Sums of squares for the compass ladder in a field

Each cell n ∈ ℤ has two spins ½, with Pauli matrices (Xₙ, Yₙ, Zₙ) and (X′ₙ, Y′ₙ, Z′ₙ), and

H = Σₙ [−XₙXₙ₊₁ − X′ₙX′ₙ₊₁ − 0.5 (ZₙZ′ₙ + Zₙ + Z′ₙ)].

Bound the ground-state energy per cell, e, by writing H as a constant plus squares.

Bounds are rounded outwards (lower ones down, upper ones up). Gaps come from the printed numbers.

Term by term, e ≥ −3.5. Anticommuting terms do better: (−X′₁X′₂ − 0.5Z′₁)² = 1.25 and (−X₁X₂ − 0.5Z₁Z′₁)² = 1.25, which leaves −0.5Z₁, so e ≥ −0.5 − √1.25 − √1.25 ≥ −2.737.

A square A†A has a nonnegative mean, and a Pauli string's lies in [−1, 1]. Write ≃ for equality once summed over translates.
A = 10 − 5Z′₁ − 2Z₁Z′₁ − 8X′₁X′₂ has A†A = 193 + 20Z₁ − 100Z′₁ − 40Z₁Z′₁ − 160X′₁X′₂.
B = 10 − 5Z₁ − 2Z₁Z′₁ − 8X₁X₂ has B†B = 193 − 100Z₁ + 20Z′₁ − 40Z₁Z′₁ − 160X₁X₂.
The summand of H is then ≃ 0.00625 A†A + 0.00625 B†B − 2.4125, so e ≥ −2.4125.

A better choice:
C = 4 − 2Z₂ + Y₁Y₂ − 3X₂X₃ has C†C = 30 − 16Z₂ + 8Y₁Y₂ − 24X₂X₃ ≃ 30 − 16Z₁ − 24X₁X₂ + 8Y₁Y₂.
D = 3 + 3Z₁ − 8Z′₁ − iY₁X₂ + 6iY′₁X′₂ has D†D = 119 + 18Z₁ − 48Z′₁ − 48Z₁Z′₁ − 6X₁X₂ − 96X′₁X′₂ − 12Y₁Y′₁X₂X′₂.
E = 2 − 5Z₁ + 5iY₁X₂ − 2Y₁Y₂ + iY′₁X′₂ has E†E = 59 − 20Z₁ − 20Z₂ − 50X₁X₂ − 8Y₁Y₂ + 10Y₁Y′₁X₂X′₂ ≃ 59 − 40Z₁ − 50X₁X₂ − 8Y₁Y₂ + 10Y₁Y′₁X₂X′₂.
The summand of H is then ≃ 0.0123 C†C + 0.0104 D†D + 0.0123 E†E − 2.3323 + 0.0016 Z₁ − 0.0008 Z′₁ − 0.0008 Z₁Z′₁ − 0.0274 X₁X₂ − 0.0016 X′₁X′₂ + 0.0018 Y₁Y′₁X₂X′₂, so e ≥ −2.3663, after subtracting the sizes of the leftover strings.

Matrix-product states of bond dimension χ give e ≤ −2.195 (χ = 2) and −2.199 (χ = 4 to 32). From its unrounded means, the best has ⟨C†C⟩ = 3.1, ⟨D†D⟩ = 10.2 and ⟨E†E⟩ = 1.095. With their weights these contribute 0.038 + 0.106 + 0.013 = 0.157 to its excess of about 0.167 over −2.3663, and the leftover strings the rest. The best product state found has −2.1667, which puts the correlation energy at about 0.0323. Gaps to −2.199 below are fractions of that.

A semidefinite program finds the best squares built from all strings, of limited length, in a window of sites (ordered 1, 1′, 2, …), with leftover terms of H bounded by their size:

most factors | most sites spanned | window | strings | e ≥ | gap | time
1 | 1 | 4 | 13 | −2.737 | 17× | 0.02 s
1 | 1 | 12 | 37 | −2.662 | 14× | 0.02 s
2 | 2 | 4 | 40 | −2.404 | 635% | 0.02 s
2 | 2 | 10 | 112 | −2.273 | 229% | 0.1 s
2 | 3 | 6 | 100 | −2.270 | 220% | 0.06 s
3 | 3 | 4 | 112 | −2.404 | 635% | 0.05 s
3 | 3 | 6 | 208 | −2.268 | 214% | 0.2 s
2 | 3 | 10 | 184 | −2.227 | 87% | 0.3 s
3 | 3 | 8 | 304 | −2.230 | 96% | 1 s
3 | 4 | 6 | 397 | −2.268 | 214% | 0.7 s
4 | 4 | 6 | 640 | −2.268 | 214% | 2 s

So −2.227 ≤ e ≤ −2.199. The lower bound comes from the row (2, 3, 10), by a separate certificate that is not printed. The row (2, 3, 10) falls from −2.227 to −2.229 when the squares may not use the identity anywhere, −2.228 without Zₙ, −2.228 without Z′ₙ, −2.228 without X′ₙ, −2.228 without Xₙ, −2.228 without YₙXₙ₊₁, −2.228 without XₙXₙ₊₁ and −2.228 without X′ₙX′ₙ₊₁. Other strings, which it uses no more than these, were not tested.

uncertified mean | best row's optimum | trial state
XₙXₙ₊₁ | 0.832 | 0.866
X′ₙX′ₙ₊₁ | 0.832 | 0.866
ZₙZ′ₙ | 0.309 | 0.231
Zₙ | 0.407 | 0.353
Z′ₙ | 0.407 | 0.353
YₙYₙ₊₁ | −0.140 | −0.063
YₙY′ₙXₙ₊₁X′ₙ₊₁ | −0.121 | −0.100